Two-dimensional H in a harmonic wire: a short moment bootstrap, with its complete proof

An electron moves in the xz plane at distance r from a charge 1 fixed at the origin, and at distance ρ from the z axis. A harmonic trap centred on the origin has frequency 0 along z and 5 across. E is the ground-state energy. In atomic units
  H = −∇²/2 + V, with V = 25ρ²/2 − 1/r.
A large variational calculation gives a computed E, which guides the searches but is not used in the proofs. The task is to bound E from both sides without a basis set, by a proof that can be checked by hand.

The configurations are 0 ≤ ρ ≤ r. The lowest state is unique and has no nodes, so it is a function of r and ρ². With Δ = ∇², off the axis,
  |∇r|² = 1, |∇ρ|² = 1, ∇r·∇ρ = ρ/r, Δr = 1/r, Δρ = 0.

Let ψ be the lowest state, ⟨X⟩ the mean of X with weight |ψ|², and g = ∇ ln ψ. For any function f, ⟨f(H − E)⟩ = 0, which after integrating by parts reads
  ⟨f|g|²/2 + f(V − E) − Δf/4⟩ = 0.
For any vector field Y, integrating by parts gives
  ⟨Y·g + div Y/2⟩ = 0,
where div(h∇v) = ∇h·∇v + hΔv. Here Y and ∇f must stay bounded near the charges, have no jumps, and grow at most like a power, so that no boundary term is left. The bootstrap keeps a few of these identities, forgets that they come from a wave function, and allows any probability distribution of the configuration and of g that satisfies them. The bound is the lowest energy of any allowed distribution. An identity that this distribution already satisfies can't improve it alone. One that it violates may not either, if other distributions tie with it. To prove a bound, add the identities with multipliers, so that f and Y become sums, and κ multiplies the virial theorem, ⟨|g|²/2 − V′/2⟩ = 0, where V′ is the derivative of V with respect to a dilation, which multiplies each term by its degree in length. Completing the square in g gives
  ⟨f(V − E) − κV′/2 − Δf/4 + div Y/2 − |Y|²/(2(f + κ))⟩ ≤ 0, provided that f ≥ 0 and f + κ ≥ 0.
So if the function in these brackets is nowhere negative with E₀ in place of E, then (E − E₀)⟨f⟩ ≥ 0, and E ≥ E₀. “Proved” means that this was verified rigorously for all configurations by Bernstein subdivision. Proved bounds are rounded outwards, the window comes from the printed bounds, and its percentage is rounded up. Limits are for ε → 0⁺, and a vanishing probability can still add to a mean that is large there. The distributions are rounded, so they meet even the kept identities only to within about 3% of their terms.

Each round scans a list of 11 simple identities for single additions, taking each f with its matching Y. It also looks for groups, by adding all the identities up to some degree and, if they gain, dropping the least useful in turn. It sets aside additions that gain too little, are numerically doubtful, or would bring more than 6 new identities or 10 in all. Of the rest it keeps the one with the largest estimate of ln(old gap/new gap)/(n + 1), even if another has a better bound. Here n is the number of identities added, and the gap is to the computed E. Any other additions shown are picked afterwards, and only if their bounds are worse and don't nearly tie. The tests on the distributions also come afterwards, and play no part in the choice.

Start with (1) and (2):
  (1) f = 1: ⟨|g|²⟩/2 + 25⟨ρ²⟩/2 − ⟨1/r⟩ − E = 0.
  (2) Y = ∇r: ⟨∇r·g⟩ + ⟨1/r⟩/2 = 0.
With f = 1 and Y = 2∇r, E ≥ −2 is proved.
The allowed distribution with the lowest energy is about this one (computed), which no wave function has:
  probability 1 at r = 0.5, ρ = 0 (along the axis), with g = −2∇r
  probability 2ε at r = ε, ρ = 0 (at the origin, along the axis), with g = −2∇r

Round 1. Some of the candidate identities, tested on this distribution with E = −2:
  (3) f = r: ⟨r|g|²⟩/2 − ⟨1/r⟩/4 − 1 + 25⟨rρ²⟩/2 − E⟨r⟩ = 0.
    Here the left side is 1.00 − 1.00 − 1.00 + 0 + 1.00 ≈ 0.00.
  (4) Y = r∇r: ⟨r∇r·g⟩ + 1 = 0.
    Here the left side is −1.00 + 1.00 ≈ 0.00.
  (5) The virial theorem, from ⟨[H, G]⟩ = 0 for the generator G of dilations: ⟨|g|²⟩/2 − ⟨1/r⟩/2 − 25⟨ρ²⟩/2 = 0.
    Here the left side is 2.00 − 2.00 + 0 ≈ 0.00.
  (6) Y = ρ∇ρ: ⟨ρ∇ρ·g⟩ + 1/2 = 0.
    Here the left side is 0 + 0.500 ≈ 0.500.
Adding identities to those kept so far would give (computed):
  (3) and (4): no gain (meaning under about 1% of what is left to gain)
  (5): no gain
  (6): E ≥ −1.38
Keep (6). With f = 1 and Y = 2∇r + 2ρ∇ρ, E ≥ −1.39 is proved.
The allowed distribution with the lowest energy is about this one (computed), which no wave function has:
  probability 1 at r = 0.206, ρ = 0.206 (perpendicular to the axis), with g = −2∇r − 0.41∇ρ

Round 2. Some of the candidate identities, tested on this distribution with E = −1.39:
  (7) f = ρ²: ⟨ρ²|g|²⟩/2 − 1/2 − ⟨ρ²/r⟩ + 25⟨ρ⁴⟩/2 − E⟨ρ²⟩ = 0.
    Here the left side is 0.123 − 0.500 − 0.206 + 0.023 + 0.059 ≈ −0.501.
  (8) Y = ρ²∇r: ⟨ρ²∇r·g⟩ + 3⟨ρ²/r⟩/2 = 0.
    Here the left side is −0.102 + 0.309 ≈ 0.207.
  (3) as above.
    Here the left side is 0.60 − 1.21 − 1.00 + 0.11 + 0.29 ≈ −1.21.
  (4) as above.
    Here the left side is −0.50 + 1.00 ≈ 0.50.
  (5) as above.
    Here the left side is 2.90 − 2.43 − 0.53 ≈ −0.06.
Adding identities to those kept so far would give (computed):
  (7) and (8): E ≥ −0.90
  (3) and (4): no gain
  (5): no gain
Keep (7) and (8). Leaving one of them out would give, for example (computed):
  (7) alone: no gain
With none left out, the optimum is near f = 1 + 0.46ρ² and Y = (2 + 3.68ρ²)∇r + 2.67ρ∇ρ.
The search goes on, and adds identities in one more round. A short proof is then sought for each round in turn, from the last back, and this is the latest round that gives one. The best bound proved along the way, by Bernstein subdivision, is E ≥ −0.8352, with f = 1 + 0.527r + 0.04r² + 0.105ρ², Y = (2.4335 + 1.64r + 0.7ρ²)∇r + (1.3595ρ + 3.7rρ)∇ρ and κ = 0.17.

For a short proof, settle for E₀ = −0.91. Try larger and larger scales for the multipliers, rounding them to whole numbers one at a time and optimizing the rest again. The shortest proof found has f = 19 + 9ρ² and Y = (38 + 70ρ²)∇r + 51ρ∇ρ. Then
  Δf = 18
  div Y = 38/r + 51 + 210ρ²/r
  |Y|² = (38 + 70ρ²)² + 102ρ²(38 + 70ρ²)/r + 2601ρ²
  U = f(V − E₀) − Δf/4 + div Y/2 = 38.29 + 96ρ²/r + 245.69ρ² + 112.5ρ⁴
No term of f is negative, so it remains to show that 2fU ≥ |Y|². Multiply by D = 50r, which is positive:
  2DU = 3829r + 9600ρ² + 24569rρ² + 11250rρ⁴
  D|Y|² = 72200r + 193800ρ² + 396050rρ² + 357000ρ⁴ + 245000rρ⁴
  N = D(2fU − |Y|²) = 551r − 11400ρ² + 105222rρ² − 270600ρ⁴ + 189871rρ⁴ + 101250rρ⁶
Put r = ρ + v, with ρ ≥ 0 and v ≥ 0. Then
  N = 551ρ + 551v − 11400ρ² + 105222ρ³ + 105222ρ²v − 270600ρ⁴ + 189871ρ⁵ + 189871ρ⁴v + 101250ρ⁷ + 101250ρ⁶v
Rounding each coefficient down gives N ≥ Q, where
  Q = 551ρ + 551v − 11400ρ² + 105000ρ³ + 105000ρ²v − 271000ρ⁴ + 189000ρ⁵ + 189000ρ⁴v + 101000ρ⁷ + 101000ρ⁶v
    = ρQ₁ + v(551 + 105000ρ² + 189000ρ⁴ + 101000ρ⁶)
  Q₁ = 551 − 11400ρ + 105000ρ² − 271000ρ³ + 189000ρ⁴ + 101000ρ⁶
    Its terms come closest to cancelling near ρ = 0.5, so try simple squares, including some that are small there, and choose among them by linear programming:
    = 137(2 − 21ρ + 34ρ²)² + 18841ρ²(1 − 2ρ)² + 5592ρ²(1 − 4ρ²)² + 3 + 108ρ + 1518ρ² + 11528ρ⁶
In the final forms, every term is a product of squares and of factors that are nonnegative in the allowed ranges, so N ≥ 0 everywhere, and E ≥ −0.91.

For an upper bound, try ψ = P exp(−S), with S = αr and P a polynomial. With the parameters optimized (computed), a constant polynomial gives −0.4850. Add up to three more terms, one at a time, for as long as each closes at least 5% of the gap to the computed E and leaves the working short.
For the first of them, eight candidates are tried. The best, and a few of those that do clearly worse, would give:
  ρ²: −0.6988
  r² − ρ²: −0.5383
  r: −0.6537
Keep ρ².
The other seven are tried for the next term, and are listed in the same way:
  r: −0.8006
  r⁴: −0.7278
  r² − ρ²: −0.7085
  r²: −0.7085
Keep r.
The other six are tried for the next term, and are listed in the same way:
  r²: −0.8018
  ρ⁴: −0.8106
  r² − ρ²: −0.8018
Keep ρ⁴.

Take S = 3r and P = 8 − 15ρ² + 9r + 2ρ⁴. By the variational principle E ≤ ⟨WP² + |∇P|²/2⟩/⟨P²⟩, where ⟨X⟩ is now the mean of X with weight exp(−2S). Here
  W = V + ΔS/2 − |∇S|²/2 = 1/(2r) − 9/2 + 25ρ²/2
  P² = 64 + 144r + 81r² − 240ρ² − 270rρ² + 257ρ⁴ + 36rρ⁴ − 60ρ⁶ + 4ρ⁸
  |∇P|²/2 = 81/2 − 270ρ²/r + 450ρ² + 72ρ⁴/r − 240ρ⁴ + 32ρ⁶
Averaged over directions, ρ² → r²/2, ρ⁴ → 3r⁴/8, ρ⁶ → 5r⁶/16, ρ⁸ → 35r⁸/128 and ρ¹⁰ → 63r¹⁰/256. The radial integral has the weight r, with r from 0 to ∞. Every integrand is then a polynomial times an exponential, and ∫rⁿ exp(−kr) = n!/kⁿ⁺¹.
With the exact means, ⟨P²⟩ ≈ 98.884 and ⟨WP² + |∇P|²/2⟩ ≈ −80.089, which proves E ≤ −0.8099.

Together, −0.91 ≤ E ≤ −0.8099, a window of 0.1001. The continuum starts at 2.5, so the state is bound, and the window is at most 3.1% of its binding energy.